Adding strictly correlated electrons to 7 sites of a kagome lattice

A finite lattice model has any number of electrons, at most two per site. Along two unit vectors at 60°, the sites are A (2,0), B (2,1), C (0,2), D (1,2), E (2,2), F (3,2), G (2,3):

    A
     B
  C D E F
       G

The Coulomb pair energy 36/r is rounded to w = 36, 21, 18, 14, 12 at squared distances r² = 1, 3, 4, 7, 9. A pair on one site has w = 110. For 0 ≤ x ≤ 1 the mean occupations are ρ = A x, B 1, C x, D 1, E 1, F 0.55, G 0.55. A plan is a mixture of configurations (lists of occupied sites) with these means, and V(x) is the least mean repulsion of any plan.

The pair energies are
    A   B   C   D   E   F   G
A 110  36  18  21  18  14  12
B     110  21  36  36  21  18
C         110  36  18  12  14
D             110  36  18  21
E                 110  36  36
F                     110  36
G                         110

Lower bounds. For a potential u on the sites, let c be the least of repulsion minus summed u over the 2187 configurations. Averaging over a plan gives V(x) ≥ c + Σ u_i ρ_i(x), a line of slope u_A + u_C. Each u below is optimal at the stated x, and a configuration that attains c is in brackets.
1. At x = 0, u = (87, 133, 87, 133, 148, 111, 111) has c = 270 − 612 = −342 (ABDEG) and Σuρ = 536.1 + 174x, so V ≥ 194.1 + 174x.
2. At x = 1, u = (119, 168, 119, 168, 180, 137, 137) has c = 514 − 1028 = −514 (ABCDEFG) and Σuρ = 666.7 + 238x, so V ≥ 152.7 + 238x.
3. Lines 1 and 2 cross at x ≈ 0.65, where u = (107, 156, 107, 156, 168, 125, 125) has c = 377 − 819 = −442 (ABCDEF) and Σuρ = 617.5 + 214x, so V ≥ 175.5 + 214x.
4. Lines 1 and 3 cross at x ≈ 0.47, where u = (101, 150, 101, 150, 162, 125, 125) has c = 334 − 752 = −418 (ABCDFG) and Σuρ = 599.5 + 202x, so V ≥ 181.5 + 202x.

Upper bounds. At both ends, and wherever the highest line changes, a plan attains it:
x = 0: 0.45 BDEF + 0.45 BDEG + 0.1 BDEFG costs 0.45·183 + 0.45·183 + 0.1·294 = 194.1.
Lines 1 and 4, x = 12.6/28 = 0.45: 0.45 ABDEG + 0.45 BCDEF + 0.1 BDEFG costs 0.45·270 + 0.45·270 + 0.1·294 = 272.4.
Lines 4 and 3, x = 6/12 = 0.5: 0.45 ABDEG + 0.45 BCDEF + 0.05 ABDEFG + 0.05 BCDEFG costs 0.45·270 + 0.45·270 + 0.05·395 + 0.05·395 = 282.5.
Lines 3 and 2, x = 22.8/24 = 0.95: 0.45 ABCDEF + 0.45 ABCDEG + 0.05 ABDEFG + 0.05 BCDEFG costs 0.45·377 + 0.45·377 + 0.05·395 + 0.05·395 = 378.8.
x = 1: 0.45 ABCDEF + 0.45 ABCDEG + 0.1 ABCDEFG costs 0.45·377 + 0.45·377 + 0.1·514 = 390.7.
Mixing neighbouring plans attains it in between, so V is exact throughout. Its greatest sag below its end-to-end chord is 10.17, and relative to that the largest gap was 72% with 2 lines and 4.1% with 3.

At a kink two potentials are optimal, so their difference stops a combination of counts n from fluctuating:
x | slope | in every optimal plan
0.45 | 174 → 202 | 17n(BD) + 14n(ACEFG) = 76
0.5 | 202 → 214 | n(ABCDE) = 4
0.95 | 214 → 238 | n(ABCDEFG) = 6
For any bias b between 174 and 202, V(x) − bx is least at x = 0.45. Of the slope's overall rise of 64, the kinks where the total number is sharp carry 28 at x = 0.45 (five electrons) and 24 at x = 0.95 (six electrons).